The 5gπ level of CB¹⁰⁺ at R = 1 bohr

An electron in ℝ³ has H = −½Δ − 6/r_A − 5/r_B in atomic units, with A and B fixed 1 apart. In ξ = r_A+r_B and η = r_B−r_A, 5gπ has axial angular momentum m = 1, no node in ξ and 3 nodes in η. We enclose the 5gπ eigenvalue E.

Bounds are rounded outwards (lower ones down, upper ones up). Gaps and percentages come from the printed numbers, unless stated otherwise.

At R = 0 the level is the 5g state of charge 11, at −121/50. 2pπ, 3dπ, 4fπ and 5gπ never cross, so at large R they end at −9/2 (n = 2 on A), −25/8 (n = 2 on B), −2 (n = 3 on A) and −25/18 (n = 3 on B), 5gπ with parabolic numbers n₁ = 0, n₂ = 1. The united-atom series −121/50 − (187/2625)R² estimates −2.4912, without proof.

With E = −2p², 2r_Ar_B(H−E) splits into
X = −∂(ξ²−1)∂ + 1/(ξ²−1) + p²(ξ²−1) − 11ξ on ξ > 1 and Y = −∂(1−η²)∂ + 1/(1−η²) + p²(1−η²) − η on |η| < 1.
Let α be X's lowest eigenvalue, and β Y's fourth. Both grow with p, and they cancel at the p of 5gπ. So any p and λ with α ≥ λ ≥ −β prove E ≥ −2p², and the reverse inequalities prove the reverse.

For a lower bound take p = 1.125 and λ = −20.6, and put ν = 11/2p = 44/9 and x = 2.25(ξ−1). Expand in Laguerre functions, f = √x e^(−x/2) Σ cₖLₖ⁽¹⁾(x), whose squared norms go as the binomials C(k+1,1). X is the diagonal 4.5(k+1) − ν(ν−1) − 11, plus D†D with D = x d/dx + x/2 − 35/9, minus 1.125/(x+4.5). D†D is a sum of squares that link neighbouring k. The last term is −1/4 plus more squares, since f²x/(x+4.5) is the minimum of (f−d)² + xd²/4.5 over a second series d with coefficients dₖ. Dropping the squares that reach k ≥ 3 can only lower X + 20.6. It leaves a diagonal tail ≥ 8.33 and this form, exact in the proof and rounded here:
−5.162c₀² − 1.325c₁² + 11.51c₂² + (3.389c₀ + 2c₁)² + 2(2.389c₁ + 3c₂)² + 0.25(c₀ − d₀)² + 0.5(c₁ − d₁)² + 0.75(c₂ − d₂)² + 0.1111(d₀ − d₁)² + 0.3333(d₁ − d₂)².
Gaussian elimination, here and below on the exact form, gives the pivots 0.361 (d₀), 6.40 (c₀), 0.909 (d₁), 7.22 (c₁), 0.958 (d₂), 1.59 (c₂). Each negative one counts an eigenvalue under λ, and with no negative pivot, α ≥ −20.6.

On series Σ (2l+1)uₗPₗ⁽¹⁾(η) of associated Legendre functions, Y − 20.6 has the form Σ C(l+1,2)[(2l+1)(l²+l−21.6)uₗ² + (l+2)(uₗ−uₗ₊₁)² + 1.265625(l+2)(l+3)(uₗ−uₗ₊₂)²/(2l+3)]. Dropping the squares that reach l ≥ 8 leaves a tail ≥ 50.4 and this symmetric 7×7 band matrix:
l | diagonal | to l+1 | to l+2 | pivot
1 | −52.76 | −3 | −3.038 | −52.8
2 | −208.2 | −12 | −10.85 | −208
3 | −332.9 | −30 | −25.31 | −332
4 | 5.172 | −60 | −48.32 | 8.34
5 | 1658 | −105 | −81.78 | 1260
6 | 5891 | −168 | – | 5457
7 | 14698 | – | – | 14685
With 3 negative pivots, β ≥ 20.6 and E ≥ −2(1.125)² ≥ −2.532.

For an upper bound keep every square, but set the coefficients with k ≥ 3 or l ≥ 8 to zero, which can only raise α and β. At p = 1.11, λ = −20.68 and ν = 550/111, X + 20.68 gives
−5.727c₀² − 2.573c₁² + 9.460c₂² + (3.455c₀ + 2c₁)² + 2(2.455c₁ + 3c₂)² + 3(1.455c₂)² + 0.25(c₀ − d₀)² + 0.5(c₁ − d₁)² + 0.75(c₂ − d₂)² + 0.1126(d₀ − d₁)² + 0.3378(d₁ − d₂)² + 0.6757d₂²,
which is about −3.7 at (d₀, c₀, d₁, c₁, d₂, c₂) = (4, 8, −3, −7, 1, 3), so α < −20.68. Y − 20.68 gives Σ C(l+1,2)[(2l+1)(l²+l−21.68)uₗ² + (l+2)(uₗ−uₗ₊₁)² + 1.2321(l+2)(l+3)(uₗ−uₗ₊₂)²/(2l+3)]:
l | diagonal | to l+1 | to l+2 | pivot
1 | −53.08 | −3 | −2.957 | −53.1
2 | −209.6 | −12 | −10.56 | −209
3 | −337.0 | −30 | −24.64 | −336
4 | −3.595 | −60 | −47.04 | −0.491
5 | 1642 | −105 | −79.61 | 8462
6 | 5992 | −168 | – | 7004
7 | 15097 | – | – | 15094
With 4 negative pivots, β < 20.68 and E < −2.464.

Keeping N Laguerre and L Legendre terms, and tuning p, gives these bounds on E. The spreads are the distances between the two bounds on α, and on β, at the true p.
N | L | α spread | β spread | lower | upper | gap/(−E) | time
0 | 0 | – | – | −3.52 | none | – | 4 ms
2 | 5 | 4 | 0.5 | −2.76 | −2.20 | 22% | 6 ms
3 | 7 | 0.3 | 0.0001 | −2.513 | −2.471 | 1.7% | 8 ms
4 | 7 | 0.002 | 0.0001 | −2.49471 | −2.49447 | 0.0096% | 10 ms
5 | 7 | 1×10⁻⁵ | 0.0001 | −2.494620 | −2.494605 | 0.00060% | 8 ms
5 | 9 | 1×10⁻⁵ | 4×10⁻⁹ | −2.4946073 | −2.4946059 | 5.6×10⁻⁵% | 8 ms
6 | 9 | 4×10⁻⁷ | 4×10⁻⁹ | −2.494606735 | −2.494606691 | 1.8×10⁻⁶% | 8 ms
The first row, with no squares, solves 4p + 5.5/p − 30.25/p² = −7.75. With long cuts but one whole group of squares omitted, the bound is −3.18 without D†D (27% too low), −2.62 without (1−η) (5.0% too low), −2.577 without p²(1−η²) (3.3% too low) and −2.512 without the differences of the dₖ (0.70% too low). The estimate −2.4912 was 0.14% too high.

Uncertified, the eigenfunctions of X and Y for 5gπ have ⟨ξ⟩ = 3.968, ⟨ξ²⟩ = 17.44, ⟨η⟩ = −0.011 and ⟨η²⟩ = 0.478. So ⟨1/r_A⟩ = 2(3.968 − 0.011)/(17.44 − 0.478) = 0.467, ⟨1/r_B⟩ = 2(3.968 + 0.011)/(17.44 − 0.478) = 0.469. Their unrounded values give ⟨−½Δ⟩ = 2.65 and, by the virial theorem, dE/dR = −0.16.

Going through the components of 5g, cuts that reach a gap of 0.01% before rounding give:
level | ξ, η nodes | p | N | L | E
5gσ | 0, 4 | 1.1 | 5 | 7 | [−2.5119, −2.5117]
5gπ | 0, 3 | 1.1 | 5 | 6 | [−2.4948, −2.4946]
5gδ | 0, 2 | 1.1 | 4 | 5 | [−2.4503, −2.4500]
5gφ | 0, 1 | 1.1 | 4 | 4 | [−2.3890, −2.3887]
5gγ | 0, 0 | 1.1 | 3 | 3 | [−2.3191, −2.3189]
This proves 5gσ < 5gπ < 5gδ < 5gφ < 5gγ.